Temple and Lehmann bounds for the Haken exciton potential in the g wave

In the continuum in three dimensions, H = −½∇² + V(r) in atomic units, with V(r) = −(1 + 2(e^(−2r) + e^(−4r)))/r. Bound the lowest level E with ℓ = 4, using N-term polynomials in r times r⁵ e^(−0.2r) or in r² times r⁵ e^(−0.0035r²) as reduced radial functions. Errors are relative to the binding energy.

Bounds are rounded outwards (lower ones down, upper ones up), and Temple's parameter ρ is rounded down. Errors and the gap come from the printed numbers; errors marked "under" are worst cases, rounded up.

Temple's bound, E ≥ ⟨H⟩ − σ²/(ρ − ⟨H⟩) with σ² = ⟨H²⟩ − ⟨H⟩², follows from (H − E)(H − ρ) ≥ 0. It needs a ρ above ⟨H⟩ and no higher than the rest of this sector's spectrum. Interval arithmetic shows V + 10/r² ≥ −0.011676 + 0.0031782192/sinh²(0.031r) − 0.0300199102 sech²(0.031r). That Pöschl–Teller potential, a constant plus ½[α²s(s − 1)/sinh²(αr) − α²b(b + 1) sech²(αr)] with α = 0.031, s = 3.12 and b = 7.42, adds ½[−α²(b − s − 2n)²] to that constant for n nodes. It therefore has its second level at −0.011676 + ½[−(0.031·2.3)²] ≈ −0.014218, so take ρ = −0.0143. For reference, node counting gives −0.0200000014 < E < −0.0200000013. The tables give the N-term Ritz upper bound, that state's variance and Temple bound, and Lehmann's lower bound. Brackets give errors from the middle of the node count's interval.

For u = r⁵ e^(−0.2r), Hu/u = −0.02 − 2e^(−2r)/r − 2e^(−4r)/r. ⟨e^(−2r)/r⟩ = 1/1511654400 ≈ 6.61527×10⁻¹⁰ and ⟨e^(−4r)/r⟩ = 1/648435615025 ≈ 1.54217×10⁻¹², so ⟨H⟩ ≈ −0.020000001326. The square is 0.0004 + 0.08e^(−2r)/r + 4e^(−4r)/r² + 0.08e^(−4r)/r + 8e^(−6r)/r² + 4e^(−8r)/r², so ⟨H²⟩ ≈ 0.0004000000 + 0.0000000001 + 3×10⁻¹² + 1×10⁻¹³ + 2×10⁻¹³ + 9×10⁻¹⁵ ≈ 0.0004000001 and σ² ≈ 3.232×10⁻¹², from unrounded values. Temple subtracts (3.232×10⁻¹²)/0.005700 ≈ 5.670×10⁻¹⁰.
With u normalized and ru added, the matrices of 1, H and H² are S ≈ [[1, 27.5], [27.5, 825]], H ≈ [[−0.02, −0.55], [−0.55, −16]] and G ≈ [[0.0004, 0.011], [0.011, 0.314444]]. From the unrounded entries, Ritz's equation is λ² + 0.032727284593λ + 0.00025454568221 ≈ 0. Lehmann's bound, the best Temple bound in the span, is the root below ρ of det(G − ρH − λ(H − ρS)), here λ² + 0.025254202454λ + 0.00010508402117 ≈ 0.
N | Ritz | its σ² | its Temple bound | Lehmann
1 | −0.020000001326 (under 4×10⁻⁷%) | 3.23×10⁻¹² | −0.02000000190 (2.7×10⁻⁶%) | −0.02000000190 (2.7×10⁻⁶%)
2 | −0.020000001326 (under 4×10⁻⁷%) | 3.23×10⁻¹² | −0.02000000190 (2.7×10⁻⁶%) | −0.02000000190 (2.7×10⁻⁶%)
3 | −0.020000001326 (under 4×10⁻⁷%) | 3.23×10⁻¹² | −0.02000000190 (2.7×10⁻⁶%) | −0.02000000190 (2.7×10⁻⁶%)
At N = 3, the Ritz state's innermost 1% of probability carries over 99% of σ², and its outermost 1% carries under 1%. The node count's ρ = −0.01389 would take Lehmann's bound to −0.02000000186 (2.5×10⁻⁶%).

For u = r⁵ e^(−0.0035r²), Hu/u = −1/r + 0.0385 − 0.0000245r² − 2e^(−2r)/r − 2e^(−4r)/r. ⟨1/r⟩ = 64√70/(7875√π) ≈ 0.0383622, ⟨r²⟩ = 5500/7 ≈ 785.714, ⟨e^(−2r)/r⟩ ≈ 1.58206×10⁻¹¹ and ⟨e^(−4r)/r⟩ ≈ 1.77289×10⁻¹⁴, so ⟨H⟩ ≈ −0.0191122. The square is 1/r² − 0.077/r + 0.00148225 + 0.000049r − 0.0000018865r² + 0.00000000060025r⁴ + 4e^(−2r)/r² − 0.154e^(−2r)/r + 0.000098r e^(−2r) + 8e^(−4r)/r² − 0.154e^(−4r)/r + 0.000098r e^(−4r) + 8e^(−6r)/r² + 4e^(−8r)/r², so ⟨H²⟩ ≈ 0.0015555556 − 0.0029538893 + 0.0014822500 + 0.0013426770 − 0.0014822500 + 0.0004379375 + 1×10⁻¹¹ − 2×10⁻¹² + 4×10⁻¹⁴ + 6×10⁻¹⁴ − 3×10⁻¹⁵ + 1×10⁻¹⁷ + 2×10⁻¹⁵ + 6×10⁻¹⁷ ≈ 0.000382281 and σ² ≈ 0.000017005. Temple subtracts 0.000017005/0.0048122 ≈ 0.003534.
Adding r²u gives S ≈ [[1, 785.714], [785.714, 729592]], H ≈ [[−0.0191122, −15.0266], [−15.0266, −12978.1]] and G ≈ [[0.000382281, 0.298276], [0.298276, 249.789]]. From the unrounded entries, Ritz's equation is λ² + 0.0294807λ + 0.000198163 ≈ 0. Lehmann's is λ² + 0.0216564λ − 0.0000195769 ≈ 0.
N | Ritz | its σ² | its Temple bound | Lehmann
1 | −0.01911 (4.5%) | 0.0000170 | −0.0227 (13%) | −0.0227 (13%)
2 | −0.01911 (4.5%) | 0.0000170 | −0.0227 (13%) | −0.0226 (13%)
3 | −0.01978 (1.1%) | 8.18×10⁻⁶ | −0.0213 (6.5%) | −0.02082 (4.1%)
4 | −0.01979 (1.1%) | 7.98×10⁻⁶ | −0.0213 (6.5%) | −0.02081 (4.0%)
6 | −0.019932 (0.34%) | 4.39×10⁻⁶ | −0.02072 (3.6%) | −0.02041 (2.0%)
8 | −0.019972 (0.14%) | 2.59×10⁻⁶ | −0.02043 (2.1%) | −0.02024 (1.2%)
At N = 8 (1.6 s), the Ritz state's innermost 1% of probability carries 62% of σ², and its outermost 1% carries 4%.

With ρ = −0.0143, the tables give at best −0.02000000190 ≤ E ≤ −0.020000001326, a gap of 2.9×10⁻⁶%.